Which excitation classes a density-matrix bound needs: H₂PO⁻, (6e, 6o)

The model geometry is Cs, with these bond lengths in Å: P–O 1.54; each P–H 1.51. Angles: H1–P–H2 84°, H1–P–O 109°. H is the Coulomb Hamiltonian of 6 electrons in the 6 natural orbitals of a ¹A′ CASSCF/cc-pVDZ solution, with 10 inner orbitals (8 a′, 2 a″) kept full. This finite model is defined by its integrals in double precision, and its lower bounds say nothing about the continuum.

Orbitals (Cs labels; main atomic weights):
1 (a′): σ(P–O); O 2p 45%, P 3p 33%
2 (a′): σ(P–O, P–H); H 1s 45%, P 3p 30%
3 (a″): σ(P–H); H 1s 63%, P 3p 31%
4 (a′): σ*(P–O, P–H); H 1s 35%, P 3p 29%, P 3s 21%
5 (a″): σ*(P–H); P 3p 49%, H 1s 36%
6 (a′): σ*(P–O); P 3p 45%, O 2p 13%, non-valence 26%

The determinant Φ with occupations |222000⟩ lies at −416.7278 hartree. E is H's lowest singlet eigenvalue, in millihartree (mEh) from there, and −E will be called the correlation energy. If operators are sorted by whether each index is filled or empty in Φ, which classes tighten the lower bound?

Energy bounds are rounded outwards (lower ones down, upper ones up). The gaps and percentages that follow come from the printed numbers.

⟨H⟩ is linear in the one- and two-electron density matrices (the moments), so its minimum under conditions that every state obeys is a lower bound, here certified in interval arithmetic. The minimizing moments are called the optimum. With annihilators a, occupations n = a†a and their total N, ⟨B†B⟩ ≥ 0 for any linear combination B of monomials aa (D), a†a† (Q) or a†a (G). For aaa (T1) or a†aa (T2), the three-electron terms cancel in ⟨B†B + BB†⟩ ≥ 0. The moments are spin-invariant, and obey the sum rules ⟨X(N − 6)⟩ = ⟨XS_z⟩ = 0 for X = 1 or a†a.

Full CI (95 ¹A′ functions) gives a state Ψ with the leading weights |222000⟩ 0.968, |211110⟩ 0.0074, |220020⟩ 0.0048, |112101⟩ 0.0032, |202200⟩ 0.0025, |220200⟩ 0.0021 and occupations 1.984, 1.978, 1.974, 0.028, 0.023, 0.014. Ψ proves E ≤ −48.0834 and is numerically exact, so a lower bound's gap to that is its own slack. DQG gives E ≥ −49.524 in 0.2 s, a gap of 1.4406 mEh, or 3.0% of the correlation energy.

Write o for an annihilator on the filled orbitals 1, 2 and 3, and v for one on the empty 4, 5 and 6. The column Φ has ⟨B†B⟩, or ⟨B†B + BB†⟩, in Φ for a monomial B on distinct spin orbitals. Moments are uncertified. Barring one class of monomials from the B of DQG gives:
class | monomials | Φ | E ≥ without it | factor on the gap
oo (D) | C(6,2) = 15 | 1 | −50.52 | ×1.69
ov (D) | 6×6 = 36 | 0 | −49.943 | ×1.29
vv (D) | C(6,2) = 15 | 0 | −50.63 | ×1.77
o†o† (Q) | C(6,2) = 15 | 0 | −50.20 | ×1.47
o†v† (Q) | 6×6 = 36 | 0 | −49.737 | ×1.15
v†v† (Q) | C(6,2) = 15 | 1 | −50.15 | ×1.43
o†o (G) | 6×6 = 36 | 0 | −51.57 | ×2.42
o†v (G) | 6×6 = 36 | 0 | −70.0 | ×15.2
v†o (G) | 6×6 = 36 | 1 | −70.0 | ×15.2
v†v (G) | 6×6 = 36 | 0 | −51.42 | ×2.32

Without vv, the optimum violates D, for example on orbitals 1 [σ(P–O)], 2 [σ(P–O, P–H)] and 4 [σ*(P–O, P–H)]. Take B₁ = a₁↓a₁↑, B₂ = a₂↓a₂↑ and B₃ = a₄↓a₄↑.
rounded mean of | Ψ | optimum
B₁†B₁ = n₁↑n₁↓ | 0.9888 | 0.9896
B₂†B₂ = n₂↑n₂↓ | 0.9822 | 0.9837
B₃†B₃ = n₄↑n₄↓ | 0.0067 | 0.0025
B₁†B₂ = a†₁↑a†₁↓a₂↓a₂↑ | 0.0032 | 0.0058
B₁†B₃ = a†₁↑a†₁↓a₄↓a₄↑ | −0.0437 | −0.0604
B₂†B₃ = a†₂↑a†₂↓a₄↓a₄↑ | −0.0503 | −0.0538
For B = B₁ + B₂ + 12B₃, the last column gives ⟨B†B⟩ = 0.9896 + 0.9837 + 144×0.0025 + 2×0.0058 − 24×0.0604 − 24×0.0538 = −0.3959, against 0.6862 in Ψ.

Without o†o†, the optimum violates Q, for example on orbitals 1 [σ(P–O)], 3 [σ(P–H)] and 5 [σ*(P–H)]. Take B₁ = a†₅↑a†₅↓, B₂ = a†₃↑a†₃↓ and B₃ = a†₁↑a†₁↓.
rounded mean of | Ψ | optimum
B₁†B₁ = (1−n₅↑)(1−n₅↓) = 1 − n₅↑ − n₅↓ + n₅↑n₅↓ | 0.983 | 0.984
B₂†B₂ = (1−n₃↑)(1−n₃↓) = 1 − n₃↑ − n₃↓ + n₃↑n₃↓ | 0.008 | 0.006
B₃†B₃ = (1−n₁↑)(1−n₁↓) = 1 − n₁↑ − n₁↓ + n₁↑n₁↓ | 0.005 | 0.004
B₁†B₂ = a₅↓a₅↑a†₃↑a†₃↓ = a†₃↑a†₃↓a₅↓a₅↑ | −0.069 | −0.086
B₁†B₃ = a₅↓a₅↑a†₁↑a†₁↓ = a†₁↑a†₁↓a₅↓a₅↑ | −0.007 | −0.025
B₂†B₃ = a₃↓a₃↑a†₁↑a†₁↓ = a†₁↑a†₁↓a₃↓a₃↑ | 0.002 | −0.004
For B = B₁ + 7B₂ + 5B₃, the last column gives ⟨B†B⟩ = 0.984 + 49×0.006 + 25×0.004 − 14×0.086 − 10×0.025 − 70×0.004 = −0.356, against 0.604 in Ψ.

Without o†v, the optimum violates G, for example on orbitals 2 [σ(P–O, P–H)], 3 [σ(P–H)], 4 [σ*(P–O, P–H)] and 5 [σ*(P–H)]. Take B₁ = a†₅↑a₃↑, B₂ = a†₃↓a₅↓ and B₃ = a†₂↑a₄↑.
rounded mean of | Ψ | optimum
B₁†B₁ = n₃↑(1−n₅↑) = n₃↑ − n₃↑n₅↑ | 0.983 | 0.983
B₂†B₂ = (1−n₃↓)n₅↓ = n₅↓ − n₃↓n₅↓ | 0.008 | 0.016
B₃†B₃ = (1−n₂↑)n₄↑ = n₄↑ − n₂↑n₄↑ | 0.006 | 0.015
B₁†B₂ = a†₃↑a₅↑a†₃↓a₅↓ = a†₃↑a†₃↓a₅↓a₅↑ | −0.069 | −0.126
B₁†B₃ = a†₃↑a₅↑a†₂↑a₄↑ = a†₂↑a†₃↑a₅↑a₄↑ | 0.005 | 0.124
B₂†B₃ = a†₅↓a₃↓a†₂↑a₄↑ = −a†₂↑a†₅↓a₄↑a₃↓ | −0.001 | 0.000
For B = B₁ + 3B₂ − 3B₃, the last column gives ⟨B†B⟩ = 0.983 + 9×0.016 + 9×0.015 − 6×0.126 − 6×0.124 − 18×0.000 = −0.238, against 0.683 in Ψ.

Now add one three-index class to DQG. An eigenvalue is the least value of a condition's mean square over B with coefficients of norm 1, here at the DQG optimum (– if above −10⁻⁵).
class | monomials | Φ | eigenvalue | E ≥ | gap closed
ooo (T1) | C(6,3) = 20 | 1 | – | −49.524 | 0%
oov (T1) | C(6,2)×6 = 90 | 0 | −0.0017 | −48.793 | 51%
ovv (T1) | 6×C(6,2) = 90 | 0 | −0.0017 | −48.735 | 55%
vvv (T1) | C(6,3) = 20 | 1 | – | −49.524 | 0%
o†oo (T2) | 6×C(6,2) = 90 | 0 | −0.00052 | −49.504 | 1.4%
o†ov (T2) | 6×6×6 = 216 | 0 | −0.0017 | −48.711 | 56%
o†vv (T2) | 6×C(6,2) = 90 | 1 | – | −49.524 | 0%
v†oo (T2) | 6×C(6,2) = 90 | 1 | – | −49.524 | 0%
v†ov (T2) | 6×6×6 = 216 | 0 | −0.0019 | −48.712 | 56%
v†vv (T2) | 6×C(6,2) = 90 | 0 | −0.00069 | −49.462 | 4.3%

Within o†ov, the DQG optimum violates T2, for example on orbitals 1 [σ(P–O)], 2 [σ(P–O, P–H)], 3 [σ(P–H)], 4 [σ*(P–O, P–H)] and 5 [σ*(P–H)]. Take B₁ = a†₁↓a₄↓a₃↑, B₂ = a†₂↓a₄↓a₃↑ and B₃ = a†₃↓a₅↓a₃↑ (braces are anticommutators).
rounded mean of | Ψ | DQG
{B₁†, B₁} = (1−n₁↓)n₃↑n₄↓ + n₁↓(1−n₃↑)(1−n₄↓) = n₁↓ − n₁↓n₃↑ − n₁↓n₄↓ + n₃↑n₄↓ | 0.01135 | 0.01221
{B₂†, B₂} = (1−n₂↓)n₃↑n₄↓ + n₂↓(1−n₃↑)(1−n₄↓) | 0.00909 | 0.00895
{B₃†, B₃} = n₃↑(1−n₃↓)n₅↓ + (1−n₃↑)n₃↓(1−n₅↓) | 0.00571 | 0.00429
{B₁†, B₂} = −[n₃↑n₄↓ − (1−n₃↑)(1−n₄↓)]a†₂↓a₁↓ = (1 − n₃↑ − n₄↓)a†₂↓a₁↓ | 0.00142 | 0.00038
{B₁†, B₃} = −[n₃↑ + (1−n₃↑)]a†₃↓a†₄↓a₅↓a₁↓ = −a†₃↓a†₄↓a₅↓a₁↓ | 0.00261 | 0.00299
{B₂†, B₃} = −[n₃↑ + (1−n₃↑)]a†₃↓a†₄↓a₅↓a₂↓ = −a†₃↓a†₄↓a₅↓a₂↓ | −0.00578 | −0.00610
For B = B₁ − 2B₂ − 3B₃, the last column gives ⟨B†B + BB†⟩ = 0.01221 + 4×0.00895 + 9×0.00429 − 4×0.00038 − 6×0.00299 − 12×0.00610 = −0.00604, against 0.00840 in Ψ. Alone, this 3×3 block gives E ≥ −49.498, closing 1.8% of the gap.

Two classes in the same B also bring their cross terms. The best six of the 21 pairs within T1 or T2:
pair | their separate shares | E ≥ | gap closed
o†vv with v†ov | 0% and 56% | −48.422 | 76%
o†ov with v†oo | 56% and 0% | −48.466 | 73%
ovv with ooo | 55% and 0% | −48.477 | 73%
o†oo with v†ov | 1.4% and 56% | −48.489 | 72%
oov with vvv | 51% and 0% | −48.495 | 71%
o†ov with v†vv | 56% and 4.3% | −48.498 | 71%

Across o†vv and v†ov, the DQG optimum violates T2, for example on orbitals 3 [σ(P–H)], 4 [σ*(P–O, P–H)], 5 [σ*(P–H)] and 6 [σ*(P–O)]. Take B₁ = a†₃↑a₆↑a₅↑, B₂ = a†₅↓a₄↑a₃↓ and B₃ = a†₄↓a₅↑a₃↓, with {B₁†, B₂} = 0.
rounded mean of | Ψ | DQG
{B₁†, B₁} = (1−n₃↑)n₅↑n₆↑ + n₃↑(1−n₅↑)(1−n₆↑) = n₃↑ − n₃↑n₅↑ − n₃↑n₆↑ + n₅↑n₆↑ | 0.97721 | 0.97977
{B₂†, B₂} = n₃↓n₄↑(1−n₅↓) + (1−n₃↓)(1−n₄↑)n₅↓ | 0.01221 | 0.01317
{B₃†, B₃} = n₃↓(1−n₄↓)n₅↑ + (1−n₃↓)n₄↓(1−n₅↑) | 0.00427 | 0.00234
{B₁†, B₃} = [n₅↑ + (1−n₅↑)]a†₄↓a†₆↑a₃↓a₃↑ = a†₄↓a†₆↑a₃↓a₃↑ | 0.01930 | 0.01768
{B₂†, B₃} = −[n₃↓ + (1−n₃↓)]a†₄↑a†₄↓a₅↓a₅↑ = −a†₄↑a†₄↓a₅↓a₅↑ | −0.00512 | −0.00558
For B = B₁ − 14B₂ − 34B₃, the last column gives ⟨B†B + BB†⟩ = 0.97977 + 196×0.01317 + 1156×0.00234 − 68×0.01768 − 952×0.00558 = −0.24827, against 2.11985 in Ψ. Alone, this 3×3 block gives E ≥ −49.519, closing 0.3% of the gap.

Across o†ov and v†oo, the DQG optimum violates T2, for example on orbitals 1 [σ(P–O)], 2 [σ(P–O, P–H)], 3 [σ(P–H)], 4 [σ*(P–O, P–H)], 5 [σ*(P–H)] and 6 [σ*(P–O)]. Take B₁ = a†₆↑a₃↑a₁↑, B₂ = a†₂↓a₄↓a₃↑ and B₃ = a†₃↓a₅↓a₃↑.
rounded mean of | Ψ | DQG
{B₁†, B₁} = n₁↑n₃↑(1−n₆↑) + (1−n₁↑)(1−n₃↑)n₆↑ = n₆↑ + n₁↑n₃↑ − n₁↑n₆↑ − n₃↑n₆↑ | 0.97633 | 0.97667
{B₂†, B₂} = (1−n₂↓)n₃↑n₄↓ + n₂↓(1−n₃↑)(1−n₄↓) | 0.00909 | 0.00895
{B₃†, B₃} = n₃↑(1−n₃↓)n₅↓ + (1−n₃↑)n₃↓(1−n₅↓) | 0.00571 | 0.00429
{B₁†, B₂} = [n₃↑ + (1−n₃↑)]a†₁↑a†₂↓a₆↑a₄↓ = a†₁↑a†₂↓a₆↑a₄↓ | −0.02657 | −0.02897
{B₁†, B₃} = [n₃↑ + (1−n₃↑)]a†₁↑a†₃↓a₆↑a₅↓ = a†₁↑a†₃↓a₆↑a₅↓ | 0.00758 | −0.00162
{B₂†, B₃} = −[n₃↑ + (1−n₃↑)]a†₃↓a†₄↓a₅↓a₂↓ = −a†₃↓a†₄↓a₅↓a₂↓ | −0.00578 | −0.00610
For B = B₁ + 21B₂ + 28B₃, the last column gives ⟨B†B + BB†⟩ = 0.97667 + 441×0.00895 + 784×0.00429 − 42×0.02897 − 56×0.00162 − 1176×0.00610 = −0.19408, against 1.97292 in Ψ. Alone, this 3×3 block gives E ≥ −49.518, closing 0.4% of the gap.

From the best pair, classes are added according to the eigenvalue that they expose at the last optimum.
added | eigenvalue | spin-adapted operators | E ≥ | gap over −E | DQG gap closed | seconds
o†vv, v†ov | −0.0021 | 117 | −48.422 | 0.70% | 76% | 0.2
o†oo | −0.00070 | 153 | −48.296 | 0.44% | 85% | 0.2
o†ov | −0.00035 | 234 | −48.1676 | 0.18% | 94% | 0.4
v†oo | −0.00004 | 270 | −48.1378 | 0.11% | 96% | 0.5
v†vv | −0.00003 | 306 | −48.0896 | 0.013% | 99.6% | 0.6
ooo, oov, ovv, vvv | not calculated | 396 | −48.0896 | 0.013% | 99.6% | 0.7

With 30% of the operators, o†vv and v†ov bring 77% of what all of T1 and T2 bring.